Frustrated array of π junctions on the triangular tube: moment bootstrap

On the infinite triangular tube (three legs, joined by a triangle of rungs at every step), each site has a phase θ and an integer charge n = −i∂/∂θ. A site has 2 leg bonds and 2 rung bonds. With θ_ij = θ_i − θ_j,
H = ½ Σ n_i² + ½ Σ_leg cos θ_ij + Σ_rung cos θ_ij.
Bound the ground-state energy per site, e.

Bounds and proved ranges are rounded outwards (lower ends down, upper ends up). Gaps come from the rounded bounds.

A first lower bound is an uncertainty relation. Let C + iS = −½ Σ_leg exp i(θ − θ_j) − Σ_rung exp i(θ − θ_j) around a site, so that C² + S² ≤ 9. For A = n − i(1/3)S, A†A ≥ 0 reads n² ≥ (1/3)C − (1/9)S². A site's energy is at least ½n² − ½C ≥ (1/18)C² − (1/3)C − 1/2, so e ≥ −1.

Trial states give the upper bounds −0.3608 from a mean-field product with |⟨exp iθ⟩| = 0.80; −0.3798 from a product of clusters of 3 sites; −0.3608, −0.3813, −0.3920 and −0.3959 from matrix-product states of bond dimension 2, 4, 8 and 12.

The bootstrap works with the moments of a large periodic lattice's ground state, which stays a ground state when averaged over the space group, complex conjugation, the global phase and (θ, n) → (−θ, −n). Let 1 be a neighbour of site 0 across a leg bond and 2 be a neighbour across a rung bond, with a prime for another such neighbour, and average over the choices. Products are Weyl-ordered. Then
e = ½⟨n²⟩ + ½⟨cos(θ₀ − θ₁)⟩ + ⟨cos(θ₀ − θ₂)⟩.
Minimizing this under constraints that the ground state obeys gives a lower bound. For any operators O, the matrix ⟨O†O′⟩ is positive (positivity), and ⟨[H, O]⟩ = 0 (stationarity). As no O can lower the energy, the matrix G(O, O′) = ½⟨O†[H, O′] + O′†[H, O]⟩ is positive too (stability). For example,
⟨[H, n₀ exp i(θ₀ − θ₁)]⟩ = 1/4 + ¼⟨cos(θ₁ − θ₁′)⟩ + ⟨cos(θ₁ − θ₂)⟩ − ⟨n₀n₁ cos(θ₀ − θ₁)⟩ + ⟨n₀² cos(θ₀ − θ₁)⟩ − ¼⟨cos(2θ₀ − 2θ₁)⟩ − ¼⟨cos(2θ₀ − θ₁ − θ₁′)⟩ − ⟨cos(2θ₀ − θ₁ − θ₂)⟩ = 0
⟨[H, n₀ exp i(θ₀ − θ₂)]⟩ = 1/2 + ½⟨cos(θ₁ − θ₂)⟩ + ½⟨cos(θ₂ − θ₂′)⟩ − ⟨n₀n₂ cos(θ₀ − θ₂)⟩ + ⟨n₀² cos(θ₀ − θ₂)⟩ − ½⟨cos(2θ₀ − 2θ₂)⟩ − ½⟨cos(2θ₀ − θ₁ − θ₂)⟩ − ½⟨cos(2θ₀ − θ₂ − θ₂′)⟩ = 0
G(n, n) = −½⟨cos(θ₀ − θ₁)⟩ − ⟨cos(θ₀ − θ₂)⟩
G(exp(iθ), exp(iθ)) = 1/2
G(n exp(iθ), n exp(iθ)) = 1/8 + (3/2)⟨n²⟩ − ½⟨cos(θ₀ − θ₁)⟩ − ⟨cos(θ₀ − θ₂)⟩
G(exp(iθ), n exp(iθ)) = 1/4 + ⟨n²⟩

The first rung is positivity for the operators 1, n₀, and n_j and exp ±iθ_0j for the 4 neighbours j of site 0. Later rungs add stationarity and stability, which grow with the moments in use, and these groups of operators (not counting any that the first rung has):
phases (29 operators): exp iθ within five steps
far (58 operators): n and exp iθ_ij on bonds with an end within two steps
two-step (24 operators): exp iθ_ik for two-step paths ijk that contain site 0
doubles (44 operators): exp 2iθ_ij on bonds at site 0, and exp ±i(θ_ji + θ_jk) for paths ijk that contain site 0
kicks (26 operators): exp iθ_i times 1, n_i, n_j or exp iθ_ij on the same bonds
currents (16 operators): n_i exp ±iθ_ij there
Each dual certificate is checked in interval arithmetic. Its residual is controlled by a priori bounds from ⟨n²⟩ ≤ 3.1, which holds because e is at most the energy of n = 0.

Each row keeps the earlier constraints. Where there was a choice, the first column shows the gap that each candidate would leave, and the best was taken. Gaps to −0.3959 are relative to the best trial state's gain over the state n = 0, which is 0.3959.
gap if added | added | moments | largest matrix | e ≥ | gap | seconds (other candidates excluded)
– | first rung | 14 | 14 | −0.5686 | 44% | 0.01
phases 44%, far 39%, two-step 31%, doubles 24%, kicks 23%, currents 23%, stationarity 44%, stability 44% | kicks | 44 | 26 | −0.4878 | 23% | 0.02
phases 19%, far 19%, two-step 20%, doubles 20%, currents 23%, stationarity 23%, stability 23% | far | 97 | 72 | −0.4699 | 19% | 0.07
phases 18%, two-step 18%, doubles 17%, currents 14%, stationarity 18%, stability 18% | currents | 125 | 88 | −0.4529 | 14% | 0.1
phases 14%, two-step 13%, doubles 11%, stationarity 12%, stability 13% | doubles | 328 | 132 | −0.4400 | 11% | 0.4
phases 11%, two-step 10%, stationarity 10%, stability 10% | two-step | 432 | 154 | −0.4361 | 10% | 0.6
phases 10%, stationarity 9.7%, stability 9.7% | stationarity | 432 | 154 | −0.4342 | 9.7% | 0.8
phases 9.7%, stability 8.9% | stability | 690 | 154 | −0.4312 | 8.9% | 2
– | phases | 865 | 154 | −0.4312 | 8.9% | 2
The last rung has 93 stationarity equations. Its gap is 11% without currents, 11% without doubles, 10% without far, 9.7% without stationarity, 9.7% without stability, 9.4% without two-step and still 8.9% without phases or without kicks.

Some optimal moments of the first and last rungs follow. They are uncertified, and quantities at an optimum use their unrounded values. Extremizing a moment on the last rung, with the energy held below the best trial state's, proves a range for it. A dash marks a first-rung moment that isn't in e.
moment | first rung | last rung | proved range
⟨n²⟩ | 0.33 | 0.48 | 0.35 to 0.62
⟨cos(θ₀ − θ₁)⟩ | −0.67 | −0.65 | −0.70 to −0.49
⟨cos(θ₀ − θ₂)⟩ | −0.396 | −0.347 | −0.363 to −0.298
⟨n₀n₁⟩ | – | −0.11 | −0.19 to −0.008
⟨cos(2θ₀ − 2θ₁)⟩ | – | 0.18 | 0.04 to 0.24
At the last optimum, G(exp(iθ), n exp(iθ))² ≤ G(exp(iθ), exp(iθ)) G(n exp(iθ), n exp(iθ)) reads 0.728² ≤ 0.500 × 1.51. In all, −0.4312 ≤ e ≤ −0.3959. Fitted to the last rung's moments, the operator A ≈ n₀ + 0.48i Σ_leg sin θ_0j + 0.48i Σ_rung sin θ_0j + 0.078i Σ_leg sin 2θ_0j + 0.037i Σ_rung sin 2θ_0j has ⟨A†A⟩ = 0.019 before rounding, against 0.48 for its first term alone, so its square is a nearly tight constraint.

With kicks, far, currents, doubles and two-step added, at other Josephson couplings:
factor | e ≥ | trial state's e | ⟨n²⟩
1/4 | −0.0371 | −0.0329 | 0.033 to 0.129
1/2 | −0.140 | −0.115 | 0.08 to 0.41
2 | −1.154 | −1.112 | 0.48 to 1.07
4 | −2.759 | −2.716 | 0.83 to 1.52